Delsarte–Yudin bounds for 39 axes on ℝP³ with the image-screened repulsion 1/r − 1/√(r² + 0.09)

N = 39 undirected axes in ℝ⁴ act as classical particles. Two at an angle θ have the distance r = sin θ. (As unit quaternions they are orientations of a rigid body, and θ is half the rotation angle.) The energy E sums 1/r − 1/√(r² + 0.09) over all 741 pairs, and E₀ is its minimum.

Bounds are rounded outwards (lower ones down, upper ones up). Gaps come from the printed bounds, and shares of the gap are rounded so that they add up.

Write 1/r − 1/√(r² + 0.09) as f(t), with t = cos²θ. The zonal polynomials of ℝP³ are P₁ = (4t − 1)/3, P₂ = (16t² − 12t + 1)/5, P₃ = (64t³ − 80t² + 24t − 1)/7, P₄ = (256t⁴ − 448t³ + 240t² − 40t + 1)/9, P₅ = (1024t⁵ − 2304t⁴ + 1792t³ − 560t² + 60t − 1)/11, … By the addition theorem, each structure factor S_k = 1 + (2/39) Σ_pairs P_k(t) is a sum of squares. For h = Σ c_k P_k,
E = 760.5 c₀ − 19.5 h(1) + Σ_pairs (f − h) + 19.5 Σ_(k≥1) c_k S_k,
so E₀ ≥ 760.5 c₀ − 19.5 h(1) if h ≤ f and c₁, c₂, … ≥ 0.

Where should h touch f? The uniform moments are ⟨t^j⟩ = 1/4, 1/8, 5/64, 7/128, 21/512, … If S₁ to S_m vanished, a particle's 38 partners would have Σ t^j = 39⟨t^j⟩ − 1 = 35/4, 31/8, 131/64, 145/128, 307/512, … up to j = m. Rule m, the Gauss or Radau quadrature for these sums, puts w partners at each root t of a polynomial. As f's derivatives are nonnegative, its Hermite interpolant there is an h ≤ f. Each has c_k ≥ 0, and proves E₀ ≥ 19.5 Σ w f. The last column is the rule's own 1 + Σ w P_(m+1)(t), which no real configuration can make negative. All entries are calculated from the unrounded t and w.
m | polynomial | t (w) | f(t) | lower bound | S_(m+1)
1 | 152t − 35 | 0.230 (38) | 0.06131 | 45.42 | −6.0
2 | t(70t − 31) | 0 (18.24), 0.443 (19.76) | 0.04217, 0.09665 | 52.23 | −3.0
3 | 464t² − 288t + 19 | 0.075 (25.47), 0.546 (12.53) | 0.04717, 0.1282 | 54.751 | −0.60
4 | t(304t² − 208t + 21) | 0 (7.43), 0.123 (19.19), 0.561 (11.38) | 0.04217, 0.05091, 0.1344 | 54.9974 | 3.2
At m = 5, 256t³ + 240t² − 240t + 17 has a root outside (0, 1). Rule 4 has S₆ = 1.5, S₇ = −1.5, S₈ = 2.4, S₉ = 0.52, S₁₀ = 2.1.

For an explicit h of degree 4, round the nodes to 0, 0.1, 0.1, 0.55, 0.55 (doubled where h is tangent). Calculated unrounded and shown to 7 decimals, f's divided differences are
order 0: 0.0421737, 0.0490547, 0.0490547, 0.1298844, 0.1298844
order 1: 0.0688102, 0.0780121, 0.1796214, 0.3963211
order 2: 0.0920188, 0.2257983, 0.4815549
order 3: 0.2432354, 0.568348
order 4: 0.5911137
h = 0.0421737 + 0.0688102t + 0.0920188t(t − 0.1) + 0.2432354t(t − 0.1)² + 0.5911137t(t − 0.1)²(t − 0.55)
= 0.0421737 + 0.0587896t + 0.1143054t² − 0.2000999t³ + 0.5911137t⁴
= 0.087853 + 0.217931 P₁ + 0.1884602 P₂ + 0.0912569 P₃ + 0.0207813 P₄.
Here f − h = t(t − 0.1)²(t − 0.55)² f⁽⁵⁾(ξ)/120 ≥ 0, h(1) = 0.60628 and E₀ ≥ 54.989.

Rule 4 violates S₇ ≥ 0. Linear programs go further, with h ≤ f proved in interval arithmetic.
degree | k > 4 held at S_k ≈ 0 | nearest shells t (w) with w ≥ 0.01, uncertified | lower bound | next S_k ≤ −0.002 (k ≤ 18) | seconds
7 | 7 | 0.035 (15.02), 0.165 (11.87), 0.564 (11.11) | 55.0216 | S₁₅ = −0.028 | 0.05
15 | 7, 15 | 0.067 (0.43), 0.165 (11.77), 0.564 (11.11) | 55.0217 | – | 0.06

The best of 1000 numerical descents has, numerically, 4 kinds of site (20 + 12 + 6 + 1), with t from 0 to 0.612. Its verified energy gives 55.0217 ≤ E₀ ≤ 55.0796. Random positions average 86.69, so the correlation energy (the amount that the upper bound saves) is 31.61. Relative to the correlation energy, the gap is 31% at degree 1, 9.0% at 2, 1.0% at 3, 0.26% at 4, 0.18% at 7 and 0.18% at 15.

Of the remaining gap of 0.0579, Σ (f − h) supplies 51.1% (all shares are uncertified, and from unrounded values). Here the trial's pairs are assigned to the relaxed optimum's nearest shell in t:
r | partners, relaxed | partners, trial | share of gap
0.660 | 11.1 | 10.97 | 33.8%
0.914 | 11.8 | 10 | 16.1%
0.966 | 0.43 | 7.18 | 0.2%
0.983 | 14.7 | 9.85 | 1.0%
The S_k supply 48.9%, with 3.0% from those that the next table leaves out. Forbidding P_k at degree 15 adds the last column to the relative gap. A 0 means zero within the solvers' tolerance.
k | c_k | relaxed S_k | trial S_k | share of gap | loss
1 | 0.223 | 0 | 3.0×10⁻⁵ | 0.2% | 69%
2 | 0.198 | 0 | 0.00051 | 3.4% | 27%
3 | 0.101 | 0 | 0.0039 | 13.4% | 8.6%
4 | 0.0255 | 0 | 0.025 | 21.9% | 0.49%
5 | 0 | 3.3 | 3.4 | 0% | 0
6 | 0 | 0.82 | 0.58 | 0% | 0
7 | 0.00111 | 0 | 0.19 | 7.0% | 0.077%

No slack term can exceed the gap, so a ground state has every r ≥ 0.45 (by interval bounds on the last f − h; the trial's least is 0.623) and S₁ ≤ 0.0579/(19.5c₁) ≤ 0.014.